Completing the square for a quadratic potential with a 1/r⁴ core in two dimensions

(a) A particle in two dimensions has H = −∇² + V with V = 9r² + 1/(2r⁴) (ħ²/2m = 1). E₀ is its lowest energy with angular momentum ℓ = 2. Bound E₀ from below by factorizing H, and from above by a trial state.
(b) As in (a), with ℓ = 3.

Bounds are rounded outwards (lower ones down, upper ones up). Gaps, and the percentages by which bounds miss, come from the rounded numbers as printed.

(a) Writing ψ = r²e^(2iθ)f(r) makes f a radial function in 6 dimensions, with ∇²f = f″ + 5f′/r and weight r⁵.

For real W(r), integrating ‖f′ + Wf‖² by parts gives H = A†A + U, with A = d/dr + W and U = V + div W − W², where div W = W′ + 5W/r (it is enough to treat f that vanish near r = 0). As A†A ≥ 0, E₀ ≥ inf U, and a number lies under U if the difference can be written with no negative term.

With W = ar, U = (9 − a²)r² + 6a + 1/(2r⁴), and inf U is largest near a = 2.85. For W = 11r/4,
  div W = 33/2 and W² = 121r²/16
  U = 23r²/16 + 33/2 + 1/(2r⁴)
  r⁴(U − 147/8) = 23r⁶/16 − 15r⁴/8 + 1/2 = (r² − 4/5)²(23r²/16 + 1/40) + (2/5)(r² − 11/10)² ≥ 0
so E₀ ≥ 147/8 > 18.37.

Upper bound. The mean energy of any trial state is at least E₀. Take f = φ = r^(3/4) e^(−13r²/8), so that f′/φ = 3/(4r) − 13r/4. Averaging over the normalized φ², ⟨rⁿ⁺²⟩/⟨rⁿ⟩ = (2n + 15)/13, so ⟨1/r⁴⟩ = 169/77, ⟨1/r²⟩ = 13/11 and ⟨r²⟩ = 15/13. Then
  kinetic = ⟨169r²/16 − 39/8 + 9/(16r²)⟩ = 195/16 − 39/8 + 117/176 = 351/44
  potential = ⟨9r² + 1/(2r⁴)⟩ = 135/13 + 169/154 = 22987/2002
and E₀ ≤ 351/44 + 22987/2002 = 77915/4004 < 19.46.

So 18.37 ≤ E₀ ≤ 19.46, a gap of 8.4% of the height above the bottom of the well (12.9). Numerically (uncertified) E₀ ≈ 19.428. On the same scale the lower bound misses it by 8.2%, and the upper by 0.25%. In the numerical state, ⟨A†A⟩ makes up 19% of E₀ − 147/8 and ⟨U − 147/8⟩ the other 81%.

(b) Writing ψ = r³e^(3iθ)f(r) makes f a radial function in 8 dimensions, with ∇²f = f″ + 7f′/r and weight r⁷.

For real W(r), integrating ‖f′ + Wf‖² by parts gives H = A†A + U, with A = d/dr + W and U = V + div W − W², where div W = W′ + 7W/r (it is enough to treat f that vanish near r = 0).

With W = ar, U = (9 − a²)r² + 8a + 1/(2r⁴), and inf U is largest near a = 2.93. For W = 23r/8,
  div W = 23 and W² = 529r²/64
  U = 47r²/64 + 23 + 1/(2r⁴)
  r⁴(U − 387/16) = 47r⁶/64 − 19r⁴/16 + 1/2 = (47/64)r²(r² − 1)² + (9/32)(r² − 4/3)² + r²/64 ≥ 0
so E₀ ≥ 387/16 > 24.187.

Upper bound. Take f = φ = r^(3/8) e^(−25r²/16), so that f′/φ = 3/(8r) − 25r/8. Averaging over the normalized φ², ⟨rⁿ⁺²⟩/⟨rⁿ⟩ = (4n + 35)/25, so ⟨1/r⁴⟩ = 625/513, ⟨1/r²⟩ = 25/27 and ⟨r²⟩ = 7/5. Then
  kinetic = ⟨625r²/64 − 75/32 + 9/(64r²)⟩ = 875/64 − 75/32 + 25/192 = 275/24
  potential = ⟨9r² + 1/(2r⁴)⟩ = 63/5 + 625/1026 = 67763/5130
and E₀ ≤ 275/24 + 67763/5130 < 24.668.

So 24.187 ≤ E₀ ≤ 24.668, a gap of 2.6% of the height above the bottom of the well (18.2). Numerically (uncertified) E₀ ≈ 24.6624. On the same scale the lower bound misses it by 2.6%, and the upper by 0.031%. In the numerical state, ⟨A†A⟩ makes up 7% of E₀ − 387/16 and ⟨U − 387/16⟩ the other 93%.